Onsager's lower bound for Er⁵⁺

The erbium ion Er⁵⁺ has 63 electrons and a fixed nucleus, with H = Σᵢ(−½∇ᵢ² − 68/rᵢ) + W (continuum, nonrelativistic, atomic units), where W sums 1/rᵢⱼ over 1953 pairs. Bound its lowest energy E by replacing W with a one-electron potential.

Bounds are rounded outwards (lower ones down, upper ones up). Gaps and percentages come from the printed numbers.

The Hartree–Fock determinant [Xe] 4f⁹ ⁶H° gives E ≤ −12492. Its repulsion, 4557, is a spherical Hartree energy of 4817 less X = 260 for exchange and self-interaction. Dropping W leaves hydrogenic shells with 2, 8, 18, 32 and 3 electrons, so E ≥ −68²(2/2 + 8/8 + 18/18 + 32/32 + 3/50) ≥ −18774.

Smear each electron into a unit cloud ∝ exp(−|x − xᵢ|²/s²). By Newton's theorem two clouds repel by at most 1/rᵢⱼ, and the 63 clouds minus any screening charge σ have positive Coulomb energy, a square that we drop. If σ is a sum of Gaussians with charges q and radii a,

W ≥ Σᵢu(rᵢ) − D,  u(r) = Σq erf(r/√(a² + s²))/r − 1/(√(2π)s),  D = ΣΣqq′/√(π(a² + a′²)).

The electrons are now independent, so E is at least the sum of the 63 lowest levels of −½∇² − 68/r + u, less D. One Gaussian, with q = 48.2, a = 0.23 and s = 0.068, makes u = 48.2 erf(r/√0.057524)/r − 1/(0.068√(2π)) and D = 48.2²/(0.23√(2π)) ≤ 4029.74. Sturm counts bound the levels from below, per electron: 1s² −2091.96, 2s² −368.39, 2p⁶ −365.28, 3s² −84.82, 3p⁶ −79.98, 3d¹⁰ −69.19, 4s² −32.18, 4p⁶ −29.82, 4d¹⁰ −25.05, 5s² −19.80, 5p⁶ −18.82, 4f⁹ −18.54, so E ≥ −9266.96 − 4029.74 ≥ −13297.

Mean radii run from 0.022 to 1.4, so let each electron take, at each r, the allowed s that makes u largest. Each row refits the parameters (the first four rows start from the later ones), and its gap is measured from −12492.

Gaussians in σ | total charge | allowed widths | E ≥ | gap | gap/X | seconds
1 | 48.2 | 0.068 | −13297 | 805 | 3.10 | 0.7
4 | 62.7 | 0.056 | −13015 | 523 | 2.01 | 1
4 | 62.8 | 0.034, 0.12 | −12836 | 344 | 1.32 | 1
5 | 63.1 | 0.026, 0.062, 0.17 | −12787 | 295 | 1.13 | 1
1 | 47.4 | all | −13132 | 640 | 2.46 | 0.5
2 | 58.5 | all | −12784 | 292 | 1.12 | 0.6
3 | 60.8 | all | −12748 | 256 | 0.985 | 2
4 | 61.8 | all | −12744 | 252 | 0.969 | 3
5 | 62.9 | all | −12743 | 251 | 0.965 | 3

Of the first row's gap, more Gaussians alone remove 35%, free widths alone 20%, and both 69%.

With the single width 0.056, (q, a) = (5.7, 0.068), (17.1, 0.15), (25.7, 0.44), (14.2, 1) gives D ≤ 4492.42 and, per electron, the lower bounds 1s² −2047.23, 2s² −342.90, 2p⁶ −334.98, 3s² −81.80, 3p⁶ −75.98, 3d¹⁰ −62.70, 4s² −22.95, 4p⁶ −20.44, 4d¹⁰ −15.44, 5s² −10.59, 5p⁶ −9.87, 4f⁹ −9.15, so E ≥ −8522.31 − 4492.42 ≥ −13015.

The last row's (q, a) = (1.8, 0.022), (6.6, 0.067), (15.5, 0.17), (27.2, 0.45), (11.8, 1) gives D ≤ 4801.03 (the unrounded sum of self-energies near 58.8, 259, 564, 656, 55.5 and cross terms near 190, 184, 123, 24.0, 632, 445, 87.7, 989, 203, 330). At a few radii, with one term for each Gaussian and the smeared electron's self-energy last, adding the terms as rounded:

r | best s | u(r) | screened charge 68 − ru
0.01 | 0.015 | 73 + 108 + 102 + 68 + 13 − 27 = 337 | 64.6
0.03 | 0.020 | 51 + 100 + 101 + 68 + 13 − 20 = 313 | 58.6
0.1 | 0.041 | 18.0 + 61.3 + 90.1 + 66.8 + 13.3 − 9.7 = 239.8 | 44.0
0.3 | 0.096 | 6.0 + 22.0 + 50.1 + 58.3 + 12.9 − 4.2 = 145.1 | 24.5
1 | 0.32 | 1.80 + 6.60 + 15.50 + 26.92 + 9.70 − 1.25 = 59.27 | 8.7
3 | 1.2 | 0.60 + 2.20 + 5.16 + 9.06 + 3.91 − 0.33 = 20.60 | 6.2

Its lowest levels, beside those of the bare nucleus:

subshell | electrons | −68²/2n² | level ≥ | running sum
1s | 2 | −2312 | −1988.77 | −3977.54
2s | 2 | −578 | −326.73 | −4631.00
2p | 6 | −578 | −313.52 | −6512.12
3s | 2 | −257 | −75.78 | −6663.68
3p | 6 | −257 | −69.52 | −7080.80
3d | 10 | −257 | −57.51 | −7655.90
4s | 2 | −145 | −17.25 | −7690.40
4p | 6 | −145 | −14.66 | −7778.36
4d | 10 | −145 | −9.87 | −7877.06
5s | 2 | −92.5 | −4.43 | −7885.92
4f | 14 | −145 | −3.68 | −7937.44
5p | 1 | −92.5 | −3.63 | −7941.07

So E ≥ −7941.07 − 4801.03 ≥ −12743, and the gap of 251 is 2.0% of the upper bound's size and 5.5% of the repulsion. Compared with the determinant, the lowest filling has 5 more in 4f, with 5 fewer in 5p. Deleting each Gaussian in turn, without refitting, costs 71, 407, 946, 915 and 71.

Evaluating each step in the determinant splits the gap (uncertified):

source | first row | last row
smearing | 316 | 108
square: clouds about their spherical mean | 209 | 138
square: that mean minus σ | 228 | 2
the rest: orbital relaxation, mesh and rounding | 52 | 3

The hole energy, u minus the potential of σ, stands in for exchange. Per electron:

orbital | ⟨r⟩ | s there | exchange | hole energy | ratio
1s | 0.022 | 0.018 | −23.7 | −35.9 | 1.5
2s | 0.094 | 0.039 | −9.63 | −16.8 | 1.7
2p | 0.080 | 0.035 | −9.55 | −18.6 | 1.9
3s | 0.24 | 0.079 | −4.71 | −8.57 | 1.8
3p | 0.23 | 0.076 | −4.57 | −8.97 | 2.0
3d | 0.20 | 0.068 | −4.37 | −9.42 | 2.2
4s | 0.54 | 0.16 | −2.37 | −4.32 | 1.8
4p | 0.55 | 0.16 | −2.21 | −4.30 | 1.9
4d | 0.58 | 0.17 | −1.88 | −4.09 | 2.2
4f | 0.66 | 0.20 | −1.49 | −3.50 | 2.3
5s | 1.3 | 0.45 | −0.773 | −1.64 | 2.1
5p | 1.4 | 0.49 | −0.624 | −1.49 | 2.4

Summed over the determinant's electrons, hole energies overshoot exchange by 24, 69, 85, 57 and 6.9 in shells n = 1, 2, 3, 4 and 5. The gap is 73 times the 5p orbital's binding energy, 3.46, far too coarse for ionization energies.